Electrons at fillings 1/7, 1/3 and 1/2 of bilayer graphene's N = 2 Landau level, above a metal gate

Spin-polarized electrons on the infinite plane are confined to bilayer graphene's N = 2 Landau level, with ν particles per flux quantum. Lengths are in magnetic lengths ℓ, and energies in e²/ℓ. A metal plane at distance 1 gives each charge an opposite image. The pair potential is v(r) = 1/r − 1/√(r² + 4), with transform v̂(k) = 2π(1 − exp(−2k))/k. The level's form factor is F = 1 − (1/2)x + (1/16)x², with x = k². We bound ε, the least interaction energy per particle less the uniform mean field, in this projected model.

Bounds are rounded outwards: lower ones and their terms down, and upper ones (the trial states' energies) up. Gaps and percentages come from the printed numbers.

The guiding centres Rⱼ have a structure factor s = ⟨|Σⱼ exp(ik·Rⱼ)|²⟩/N ≥ 0, averaged over angles and without the mean density's peak. Write x = k² and [f] = ∫s f exp(−x/2) dx. A particle has on average aₘ = 2ν − 2(−1)ᵐ + [Lₘ] ≥ 0 partners of relative angular momentum m, with Laguerre's Lₘ(x). The statistics make aₘ = 0 for even m. With U = (1 − (1/2)x + (1/16)x²)² v̂/(4π), ε = ε₀ + [U]/2, where ε₀ = −½∫U exp(−x/2) dx = −0.201426, rounded down. Since s ≥ 0, any W ≤ U has [W] ≤ [U]. A certificate is a W whose moment the constraints bound from below. Interval arithmetic proves each inequality for all x > 0.

Those are the pair constraints. For three-fermion operators O, ⟨O†O + OO†⟩ ≥ 0 gives matrix conditions on the same unknowns. T2 is for a pair with odd m and a hole with angular momentum j about it, up to some m + j. Its diagonal is aₘ/4 + [ψ] ≥ 1, where ψ = 2(i!/(i + l)!) xˡ Lᵢ⁽ˡ⁾(x)² exp(−x/2), i = min(m, j) and l = |m − j|. T1 is for three particles, up to some total angular momentum, and starts with 3a₁ + a₃ ≥ 16 − 16/(3ν).

ν = 1/7.
W = 0.206L₀ + 0.122L₁ + 0.075L₂ + 0.026L₃ + 0.024L₄ + 0.006L₅ = 0.459 − 0.476x + 0.357x²/2 − 0.182x³/6 + 0.054x⁴/24 − 0.006x⁵/120 ≤ U

x | 0.5 | 1.3 | 2 | 5.1 | 7 | 13.1
U | 0.3137 | 0.0817 | 0.0208 | 0.0013 | 0.0595 | 3.698
W | 0.2620 | 0.0815 | 0.0127 | 0.0001 | 0.0311 | 3.636

So [W] = 0.302 − 0.918ν + 0.122a₁ + 0.026a₃ + 0.006a₅, and ε ≥ −0.201426 + 0.085428 = −0.115998.

ν = 1/3.
W = 0.0928L₀ + 0.0482L₁ + 0.0308L₂ + 0.0117L₄ + 0.0009L₅ = 0.1844 − 0.1611x + 0.11x²/2 − 0.0558x³/6 + 0.0162x⁴/24 − 0.0009x⁵/120 ≤ U

x | 0.5 | 1 | 2.4 | 4 | 7.7 | 10 | 15 | 22.3
U | 0.3137 | 0.1368 | 0.0079 | 0 | 0.1314 | 0.7990 | 7.380 | 46.38
W | 0.1165 | 0.0697 | 0.0078 | −0.0101 | 0.1289 | 0.7734 | 7.232 | 46.38

So [W] = 0.1724 − 0.3688ν + 0.0482a₁ + 0.0009a₅, and ε ≥ −0.20143 + 0.02473 = −0.17670.

ν = 1/2. Use T2 for m = 1 and j = 4, with ψ = (1/12)x³(4 − x)² exp(−x/2). The optimum with pair constraints alone violates it, with a₁/4 + [ψ] = 0.529.
W = 0.142L₀ + 0.0959L₁ + 0.0475L₂ + 0.0299L₃ + 0.0223L₄ − 0.0018L₆ + 0.0248ψ = 0.3358 − 0.359x + 0.244x²/2 − 0.0831x³/6 − 0.0047x⁴/24 + 0.0108x⁵/120 − 0.0018x⁶/720 + 0.0248ψ ≤ U

x | 0.5 | 1 | 2.4 | 5 | 7 | 10 | 18.9
U | 0.3137 | 0.1368 | 0.0079 | 0.0009 | 0.0595 | 0.7990 | 22.14
W | 0.1875 | 0.0961 | 0.0077 | 0.0005 | −0.0088 | 0.1388 | 21.98

So [W] ≥ 0.01686 + 0.0248(a₁/4 + [ψ] − 1) + 0.0299(3a₁ + a₃ − 16/3), and ε ≥ −0.20143 + 0.00843 = −0.19300.

Upper bounds come from Hartree–Fock states. Uniform occupation gives νε₀, and each density wave adds its direct energy less its exchange. Each crystal starts as named and is iterated towards self-consistency, which changes its pattern where marked. Two crystals that converged poorly, and one with nearly the same aₘ as another, are left out.

State | ν = 1/7 | ν = 1/3 | ν = 1/2
uniform occupation | −0.02877 | −0.0671 | −0.1007
stripes | −0.08578 (period 5.4) | −0.1339 (period 4.3) | −0.1547 (period 4.1)
triangular Wigner crystal | −0.10368 | −0.1504 | −0.1600
triangular crystal of 2-particle bubbles | −0.09571 (relaxed to a honeycomb) | −0.1232 | −0.1547
triangular crystal of 3-particle bubbles | – | −0.0899 | −0.1436

Optimized lower bounds follow, first from the pair constraints up to a given m, and last with one group of them left out.

Constraints | ν = 1/7 | ν = 1/3 | ν = 1/2 | Time
s ≥ 0 alone | −0.20143 | −0.2015 | −0.2015 | –
m ≤ 1 | −0.19337 | −0.2007 | −0.2015 | 0.03 s
m ≤ 3 | −0.15305 | −0.1897 | −0.2015 | 0.05 s
m ≤ 5 | −0.11511 | −0.1765 | −0.2015 | 0.05 s
m ≤ 7 | −0.10938 | −0.1752 | −0.1993 | 0.08 s
m ≤ 11 | −0.10775 | −0.1747 | −0.1992 | 0.09 s
m ≤ 15 | −0.10774 | −0.1743 | −0.1992 | 0.1 s
m ≤ 19 | −0.10769 | −0.1742 | −0.1992 | 0.1 s
pairs and T1 to 15 | −0.10769 | −0.1742 | −0.1873 | 0.2 s
pairs and T2 to 4 | −0.10769 | −0.1742 | −0.1987 | 0.1 s
pairs and T2 to 10 | −0.10769 | −0.1727 | −0.1843 | 0.4 s
pairs and T1 to 15 and T2 to 16 | −0.10758 | −0.1694 | −0.1831 | 1.3 s
m ≤ 19 without the statistics' zeros | −0.10772 | −0.1758 | −0.1993 | –
m ≤ 19 without aₘ ≥ 0 | −0.19747 | −0.1984 | −0.1992 | –

With gaps relative to the best trial state's gain over uniform occupation:
At ν = 1/7, −0.10758 ≤ ε ≤ −0.10368 (5.2%); T1 and T2 close 2.7% of the gap that pairs leave.
At ν = 1/3, −0.1694 ≤ ε ≤ −0.1504 (23%); T1 and T2 close 20% of the gap that pairs leave.
At ν = 1/2, −0.1831 ≤ ε ≤ −0.1600 (39%); T1 and T2 close 41% of the gap that pairs leave.

The first amplitudes at the relaxations' optima are uncertified, and 0 means under 0.0005.

m | 1 | 3 | 5 | 7
pseudopotential Vₘ | 0.182 | 0.0676 | 0.0347 | 0.0183
ν = 1/7: aₘ with pair constraints | 0 | 0 | 0 | 0
with T1 and T2 | 0 | 0 | 0 | 0
in the best trial state | 0 | 0.01 | 0.10 | 0.39
ν = 1/3: aₘ with pair constraints | 0 | 1.34 | 1.31 | 4.60
with T1 and T2 | 0 | 1.61 | 1.91 | 1.31
in the best trial state | 0.28 | 1.40 | 2.08 | 1.52
ν = 1/2: aₘ with pair constraints | 0.17 | 4.70 | 1.36 | 0
with T1 and T2 | 0.71 | 3.20 | 2.03 | 1.30
in the best trial state | 1.17 | 2.58 | 1.99 | 1.50